A ±J spin glass on the trellis lattice, repeating every 18 sites

The infinite trellis lattice has sites (0,0), (0,1), repeated with periods (2,0) and (1,2), with metric R² = x² + 3y². Spins σ = ±1 have H = −Σ J σσ′, with bonds on the pairs at R² = 3 and those at 4. The couplings have periods (6,0) and (3,6). A cell's sites are a (0,0), b (2,0), c (4,0), d (0,1), e (2,1), f (4,1), g (1,2), h (3,2), i (5,2), j (1,3), k (3,3), l (5,3), m (2,4), n (4,4), o (6,4), p (2,5), q (4,5), r (6,5). Two letters name a bond, which may cross into the next cell. Unless listed, J = 1.

Sample 1: J = −1 on be, df, dg, ef, jk, jo, mn, pq.
Sample 2: J = −1 on ad, ap, be, de, di, gi, gj, jm, kl, ln, no, nq, pr.
Sample 3: J = −1 on aq, be, cp, cr, df, di, eh, fh, kn, mn, no.
Sample 4: J = −1 on ac, ad, bc, cf, cp, df, ef, eg, fi, gj, jl, kn, or, pq.

Bound each sample's ground-state energy per cell, E₀, over all configurations of the infinite lattice.

Per cell, E = −S + 2W, where S is the sum of the strengths |J|, and W is that sum over the broken (positive) terms. A loop with a negative product of J is frustrated: it must break a bond. If such loops are weighted so that those through each term add to at most its strength, their total weight is at most W. Those tried here repeat no letter, and loops must close in the infinite lattice.

Sample 1 has S = 45. Its shortest candidates have 3 terms (apq, deg, dfi, dgi, efh, jkm, jlo, jmo, kmn), and the best weights give W ≥ 6. Breaking ap, dg, di, ef, jo, km in every cell would pay for these, but gives abed no break. Allowing up to 4, 5 terms (20, 38 candidates) gives 15/2, 8.
The certificate puts weight 1 on jlo; 1/2 on dgi, deg, dfi, jkm, kmn, abed, abqp, acfd, acpq, efhg, efih, ghkj, apmnq, bcfhe. So E₀ ≥ −45 + 2·8 = −29.
Setting σ = +1 on the whole cell breaks be, df, dg, ef, jk, jo, mn, pq, so W = 8 and E₀ = −29. The shortest loops proved 75% of W. A ground state can break terms with spare strength only at zero density, and here these are bc, bq, br, cp, cr, gi, gj, hi, hk, il, jm, kl, kn, ln, mo, mp, no, nq, or, pr, qr.

Sample 2 has S = 45. Its shortest candidates have 3 terms (acp, apq, cpr, deg, dfi, jkm, jmo), and the best weights give W ≥ 5. Breaking ap, cr, de, df, jm in every cell would pay for these, but gives bcfe no break. Allowing up to 4, 5, 6, 7 terms (22, 38, 74, 148 candidates) gives 15/2, 15/2, 15/2, 8.
The certificate puts weight 1 on deg, dfi, jkm, bcfe, hilk; 1/2 on apq, acp, cpr, mnqp, morp, acromnq. So E₀ ≥ −45 + 2·8 = −29.
Setting σ = −1 only on a, b, c, i, j, l, o, q, r breaks cf, cp, de, fi, hi, jk, mo, pq, so W = 8 and E₀ = −29. The shortest loops proved 63% of W. Strength is spare on ab, ad, bq, br, eh, fh, gh, gi, gj, jl, jo, kn, ln, lo, no, qr.

Sample 3 has S = 45. Its shortest candidates have 3 terms (abq, acp, apq, bcr, dgi, egh, fhi, kln, lno), and the best weights give W ≥ 7. Breaking ap, aq, bc, dg, eg, fh, ln in every cell would pay for these, but gives abed no break. Allowing up to 4, 5, 6, 7 terms (26, 42, 68, 146 candidates) gives 17/2, 17/2, 17/2, 9.
The certificate puts weight 1 on bcr, dgi, egh, fhi, kln, norq; 1/2 on apq, abq, acp, abed, acfd, bedfcpq. So E₀ ≥ −45 + 2·9 = −27.
Setting σ = +1 only on c, e, f, n breaks ac, aq, bc, de, di, eg, fi, ln, nq, so W = 9 and E₀ = −27. The shortest loops proved 78% of W. Strength is spare on ef, gj, hk, il, jk, jl, jm, jo, km, lo, mn, mo, mp, pr.

Sample 4 has S = 45. Its shortest candidates have 3 terms (apq, bcr, cpr, deg, efh, egh, fhi, jlo, kln, kmn), and the best weights give W ≥ 6. Breaking ap, cr, eg, fh, jl, kn in every cell would pay for these, but gives abed no break. Allowing up to 4 terms (26 candidates) gives 9.
The certificate puts weight 1 on apq, cpr, deg, fhi, jlo, kmn, bcfe, ghkj, norq. So E₀ ≥ −45 + 2·9 = −27.
Setting σ = +1 only on a, b, f, and reversing all spins with each step of (3,6), breaks be, cr, eg, fh, gj, jl, kn, or, pq, so W = 9 and E₀ = −27. The shortest loops proved 67% of W. Strength is spare on ab, ac, ad, bq, br, df, di, eh, gi, il, jm, kl, ln, mo, mp.

All this took 0.4 s, with the cell's loops already listed.